Klein–Gordon levels of a spinless particle in the Deutsch potential, from both sides

In the continuum in three dimensions (ħ = c = 1, unit mass), (E − V)²ψ = (1 − ∇²)ψ with V = −0.4(1 − e^(−0.2r))/r. Bound the lowest positive E for ℓ = 0, ℓ = 1 and ℓ = 2. Errors are relative to the binding energy 1 − E.

Bounds are rounded outwards (lower ones down, upper ones up). Errors come from the printed numbers.

In each sector, and for any φ(r), completing a square gives 1 − ∇² ≥ M = 1 + φ′ + (2ℓ + 2)φ/r − φ². A solution needs (E − V)² ≥ M somewhere, and V ≤ 0, so E ≥ inf L with L = V + √M. From above, a trial energy E < 1 is at or above the level once ⟨(E − V)²⟩ ≥ 1 + ⟨p²⟩ in some state, so any reduced radial function u gives E ≤ ⟨V⟩ + √(1 + ⟨p²⟩ − ⟨V²⟩ + ⟨V⟩²). From a simple start, and with coefficients from convex optimization, each step adds the term that does best and can be rounded and proved in interval arithmetic, with near ties going to the shorter formula. A few of the others, picked by rank, are compared with it, using unrounded and uncertified optima. The tables give L at a few radii, the lower bound's error, and the time to round and prove it. Errors are measured from the middle of a validated node count's interval.

Take ℓ = 0. As V ≥ −0.4/r, N = ½ + √(0.25 − 0.16) ≈ 0.800000 gives E ≥ N/√(N² + 0.16) ≥ 0.8944 (277%).
1. With φ = 0.15, M = 0.3/r + 0.9775 and L ≥ 0.9669, tightest at r ≈ 6.5.
2. Adding r e^(−0.05r) removes 92% of the error. That gain would be 94% as large with r/(400 + r²) and 32% with r/(0.25 + r²). With φ = 0.033 + 0.0209r e^(−0.05r), M = 0.066/r + 0.998911 + 0.0627e^(−0.05r) − 0.0024244r e^(−0.05r) − 0.00043681r²e^(−0.1r) and L ≥ 0.97155, tightest at r ≈ 14.
3. Adding 1/(5 + r) removes 78% of the error. That gain would be 86% as large with r/(400 + r²) and 21% with e^(−r). With φ = 0.135 + 0.0112r e^(−0.05r) − 0.675/(5 + r), M = 0.27/r + 0.981775 + 0.0336e^(−0.05r) − 0.003584r e^(−0.05r) − 0.00012544r²e^(−0.1r) − 1.35/(r(5 + r)) + 0.18225/(5 + r) + 0.01512r e^(−0.05r)/(5 + r) + 0.219375/(5 + r)² and L ≥ 0.971873, tightest at r ≈ 4.9 and 13.
4. Adding 1/(2 + r) removes 76% of the error. That gain would be 87% as large with r/(1 + r) and 23% with r/(1 + r²). With φ = 0.21 + 0.0046r e^(−0.05r) − 1.378/(5 + r) + 0.1453/(2 + r), φ′ + 2φ/r = 0.42/r + 0.00023(60 − r)e^(−0.05r) − 1.378(10 + r)/(r(5 + r)²) + 0.1453(4 + r)/(r(2 + r)²) and L ≥ 0.971941, tightest at r ≈ 6.6 and 16.
A node count gives 0.9719623 < E < 0.9719624.
step | L(2) | L(4.7) | L(8.6) | L(14) | L(20) | error | time
1 | 0.9959 | 0.9686 | 0.9680 | 0.9726 | 0.9766 | 18% | 20 ms
2 | 0.97465 | 0.97160 | 0.97184 | 0.97156 | 0.97223 | 1.5% | 60 ms
3 | 0.972464 | 0.971875 | 0.971924 | 0.971877 | 0.972267 | 0.32% | 0.2 s
4 | 0.971966 | 0.971962 | 0.971951 | 0.971948 | 0.971973 | 0.076% | 0.3 s
u = r e^(−0.15r) has ⟨p²⟩ = 9/400 = 0.0225, ⟨V⟩ = −24/625 = −0.0384 and ⟨V²⟩ = 36/21875 ≈ 0.001646, so the root is about 1.011103 and E ≤ 0.97271 (2.7%). u = r e^(−0.226√(r² + 100)) has ⟨p²⟩ ≈ 0.0218968, ⟨V⟩ ≈ −0.0388429 and ⟨V²⟩ ≈ 0.0016368, so the root is about 1.0108258 and E ≤ 0.971983 (0.074%). The Schrödinger level, near 0.972087 with its rest mass, is too high by about 0.44%.

Take ℓ = 1. As V ≥ −0.4/r, N = ½ + √(2.25 − 0.16) ≈ 1.94568 gives E ≥ N/√(N² + 0.16) ≥ 0.9795 (35%).
1. With φ = 0.15, M = 0.6/r + 0.9775 and L ≥ 0.9832, tightest at r ≈ 13.
2. Adding r/√(100 + r²) removes 94% of the error. That gain would be 94% as large with e^(−0.1r). With φ = 0.022 + 0.144r/√(100 + r²), M = 0.088/r + 0.999516 + 0.72/√(100 + r²) − 0.006336r/√(100 + r²) − 0.020736r²/(100 + r²) − 0.144r²/(100 + r²)^(3/2) and L ≥ 0.984681, tightest at r ≈ 17.
3. Adding r/√(400 + r²) removes 83% of the error. That gain would be 97% as large with r e^(−0.02r). With φ = 0.031 + 0.1147r/√(100 + r²) + 0.0254r/√(400 + r²), φ′ + 4φ/r = 0.124/r + 0.4588(125 + r²)/(100 + r²)^(3/2) + 0.1016(500 + r²)/(400 + r²)^(3/2) and L ≥ 0.984764, tightest at r ≈ 7.3 and 34.
A node count gives 0.98478149 < E < 0.98478150.
step | L(5) | L(10) | L(16) | L(24) | L(40) | error | time
1 | 0.9970 | 0.9840 | 0.9835 | 0.9847 | 0.9862 | 10% | 20 ms
2 | 0.984784 | 0.984868 | 0.984683 | 0.984789 | 0.985106 | 0.66% | 90 ms
3 | 0.984953 | 0.984779 | 0.984766 | 0.984766 | 0.984766 | 0.11% | 0.2 s
u = r² e^(−0.14r) has ⟨p²⟩ = 0.0196, ⟨V⟩ = −25669/1036800 ≈ −0.024758 and ⟨V²⟩ ≈ 0.000703, so the root is about 1.009708 and E ≤ 0.98495 (1.1%). u = r² e^(−0.162√(r² + 64)) has ⟨p²⟩ ≈ 0.02006502, ⟨V⟩ ≈ −0.02515938 and ⟨V²⟩ ≈ 0.00071079, so the root is about 1.00994417 and E ≤ 0.9847848 (0.022%).

Take ℓ = 2. As V ≥ −0.4/r, N = ½ + √(6.25 − 0.16) ≈ 2.96779 gives E ≥ N/√(N² + 0.16) ≥ 0.99103 (6.2%).
1. With φ = 0.127, M = 0.762/r + 0.983871 and L ≥ 0.99124, tightest at r ≈ 23.
2. Adding r/√(100 + r²) removes 91% of the error. That gain would be 95% as large with e^(−0.1r). With φ = 0.025 + 0.10467r/√(100 + r²), M = 0.15/r + 0.999375 + 0.73269/√(100 + r²) − 0.0052335r/√(100 + r²) − 0.0109558089r²/(100 + r²) − 0.10467r²/(100 + r²)^(3/2) and L ≥ 0.991528, tightest at r ≈ 19 and 120.
3. Adding r e^(−0.2r) removes 92% of the error. That gain would be 85% as large with r/(1 + r²). With φ = 0.0384 + 0.09093r/√(100 + r²) − 0.00316r e^(−0.2r), φ′ + 6φ/r = 0.2304/r + 0.18186(350 + 3r²)/(100 + r²)^(3/2) + 0.000632(r − 35)e^(−0.2r) and L ≥ 0.9915528, tightest at r ≈ 14, 28 and 63.
A node count gives 0.991555020 < E < 0.991555021.
step | L(10) | L(18) | L(27) | L(39) | L(60) | error | time
1 | 0.99501 | 0.99140 | 0.99128 | 0.99145 | 0.99162 | 3.7% | 20 ms
2 | 0.991720 | 0.991528 | 0.991552 | 0.991561 | 0.991544 | 0.32% | 0.1 s
3 | 0.9915753 | 0.9915534 | 0.9915529 | 0.9915533 | 0.9915529 | 0.026% | 0.2 s
u = r³ e^(−0.12r) has ⟨p²⟩ = 9/625 = 0.0144, ⟨V⟩ = −689962/44289025 ≈ −0.0155786 and ⟨V²⟩ ≈ 0.0002798, so the root is about 1.0071558 and E ≤ 0.991578 (0.27%). u = r^3.36 e^(−0.136r) has ⟨p²⟩ ≈ 0.014782018, ⟨V⟩ ≈ −0.015791752 and ⟨V²⟩ ≈ 0.000283382, so the root is about 1.007347018 and E ≤ 0.99155527 (0.0030%).

Without the node counts, the best bounds above put the steps from one of these levels to the next between 0.012781 and 0.012844, and between 0.006768 and 0.006792.